Ground-state bootstrap of two coupled Kerr oscillators

Bosonic modes a and b have, with no cut-off on the number of quanta,
  H = a†²a² + a†a + b†²b² + b†b − (a†b† + ab) + (a†b†a + a†ab).
Bound its lowest eigenvalue E₀ on both sides.

Bounds, including derived ones, are rounded outwards (lower ones down, upper ones up). Widths and growth factors come from the printed numbers.

Means are taken in a ground state, averaged over complex conjugation, so they are real. The equations of motion are
  [a, H] = 2a†a² + b†a + ab + a − b†
  [b, H] = 2b†b² + a†a − a† + b
Stationarity, ⟨[O, H]⟩ = 0, gives
  O = a: 2⟨a†a²⟩ + ⟨ab⟩ + ⟨b†a⟩ + ⟨a⟩ − ⟨b⟩ = 0
  O = b: 2⟨b†b²⟩ + ⟨a†a⟩ − ⟨a⟩ + ⟨b⟩ = 0
  O = a²: 4⟨a†a³⟩ + 2⟨a²b⟩ + 2⟨b†a²⟩ + 4⟨a²⟩ − 2⟨b†a⟩ = 0
  O = a†b: −2⟨a†b†a²⟩ + 2⟨b†²ab⟩ + ⟨a†a²⟩ − ⟨b†ab⟩ − ⟨b†²a⟩ − ⟨a²⟩ + ⟨b²⟩ = 0
  O = ab: 2⟨a†a²b⟩ + 2⟨b†ab²⟩ + ⟨a†a²⟩ + ⟨ab²⟩ + ⟨b†ab⟩ − ⟨a†a⟩ + 2⟨ab⟩ − ⟨b†b⟩ + ⟨a⟩ − 1 = 0
No operator lowers the ground energy, so ⟨O†[H, O]⟩ ≥ 0:
  O = a: −2⟨a†²a²⟩ − 2⟨a†ab⟩ − ⟨a†a⟩ + ⟨ab⟩ ≥ 0
  O = a†: 2⟨a†²a²⟩ + 2⟨a†ab⟩ + 5⟨a†a⟩ − ⟨ab⟩ + 2⟨b⟩ + 1 ≥ 0
  O = b: −2⟨b†²b²⟩ − ⟨a†ab⟩ + ⟨ab⟩ − ⟨b†b⟩ ≥ 0
  O = b†: 2⟨b†²b²⟩ + ⟨a†ab⟩ − ⟨ab⟩ + 5⟨b†b⟩ + 1 ≥ 0
  O = a†a: ⟨ab⟩ ≥ 0
  O = a†b: 2⟨a†²b†a²b⟩ − 2⟨a†b†²ab²⟩ − ⟨a†²a²b⟩ + 2⟨a†b†ab²⟩ + ⟨a†a²b⟩ + 4⟨a†b†ab⟩ − ⟨b†ab²⟩ − 2⟨b†²b²⟩ − 2⟨a†ab⟩ + 2⟨b†b²⟩ + 2⟨ab⟩ ≥ 0

For a short certificate, H equals −1.46 + v†Gv, where the positive pivots of G's Gaussian elimination show that it is a sum of squares:
  v = (ab, b†b, a†a, b, a, b†, a†, 1), G = [1.41, 0, 0, 0.265, 0.616, 0, 0, −0.861; 0, 1, −0.705, −0.36, −0.133, 0.36, −0.132, −0.318; 0, −0.705, 1, 0.438, −0.157, −0.054, 0.157, −0.238; 0.265, −0.36, 0.438, 0.404, 0.04, 0, 0.0235, −0.101; 0.616, −0.133, −0.157, 0.04, 0.4325, −0.1625, 0, −0.112; 0, 0.36, −0.054, 0, −0.1625, 0.232, −0.04, −0.259; 0, −0.132, 0.157, 0.0235, 0, −0.04, 0.0435, −0.045; −0.861, −0.318, −0.238, −0.101, −0.112, −0.259, −0.045, 1.1845], pivots ≈ 1.4, 1.0, 0.50, 0.16, 0.014, 0.0019, 0.0020, 0.030
So E₀ ≥ −1.46.

By themselves, squares O†O with O above degree 2 add nothing, since their leading terms can't cancel. They count in the rows that impose both ⟨O†O⟩ ≥ 0 and ⟨O†[H, O]⟩ ≥ 0. The table has the least and greatest ⟨H⟩ that the constraints allow, for all O up to a degree, from exactly checked semidefinite duals. The width between them is relative to 1.04, the best upper bound's gain over the best coherent state, whose energy is about −0.238.

constraints | free moments | lower | upper | width | seconds
squares only | 37 | −1.2801 | none | — | 0.05
both, degree 2 | 52 | −1.2800 | −0.808 | 0.45 | 0.1
both, degree 3 | 121 | −1.275370 | −1.2724 | 0.0029 | 2
both, degree 4 | 229 | −1.27529162 | −1.27529161 | 9.6×10⁻⁹ | 31

A trial state with 30 oscillator states a mode gives E₀ ≤ −1.27529161. With constraints left out at degree 3, each bound's distance from the opposite end of the best interval, [−1.27529162, −1.27529161], grows by the factor in brackets:

restriction | lower | upper
O above degree 2 only annihilates | −1.2789 (×46) | −1.116 (×55)
O above degree 2 has at most one creation operator | −1.2765 (×15) | −1.203 (×25)
no O above degree 2 mixes modes | −1.2772 (×24) | −1.069 (×71)
⟨O†[H, O]⟩ ≥ 0 only to degree 2, stationarity kept | −1.27565 (×4.6) | −1.251 (×8.4)
⟨O†O⟩ only to degree 2 | −1.2795 (×54) | −1.190 (×29)

With ⟨H⟩ at most the trial state's energy, the constraints bound other means, beside uncertified values.

mean of | certified at degree 3 | an optimum with squares only
a†a | [1.1216, 1.1231] | 1.12
b†b | [0.82539, 0.82636] | 0.83
a†²a² | [0.71902, 0.71992] | 0.72
a† + a | [−1.7328, −1.7306] | −1.73
a†² + a² | [0.8795, 0.8810] | 0.87
a†b + b†a | [1.0416, 1.0432] | 1.03
a†b† + ab | [2.2567, 2.2579] | 2.26
a†b†ab | [1.3222, 1.3234] | 1.33

The best coherent state, rounded to a = −0.8 and b = −0.7, gives E₀ ≤ −0.236. On the Fock states |0, 0⟩, |1, 0⟩, |1, 1⟩, |2, 1⟩, |2, 2⟩,
  H = [0, 0, −1, 0, 0; 0, 1, 1, −√2, 0; −1, 1, 2, 0, −2; 0, −√2, 0, 5, 2√2; 0, 0, −2, 2√2, 8],
and the vector (1, −0.68, 0.8, −0.3, 0.28) gives E₀ ≤ −0.79. The ratio ⟨a†²a²⟩/⟨a†a⟩² is in [0.5700, 0.5723], so the number distribution is narrower than Poisson's. The covariance of a†a and b†b is positive, in [0.3941, 0.3977].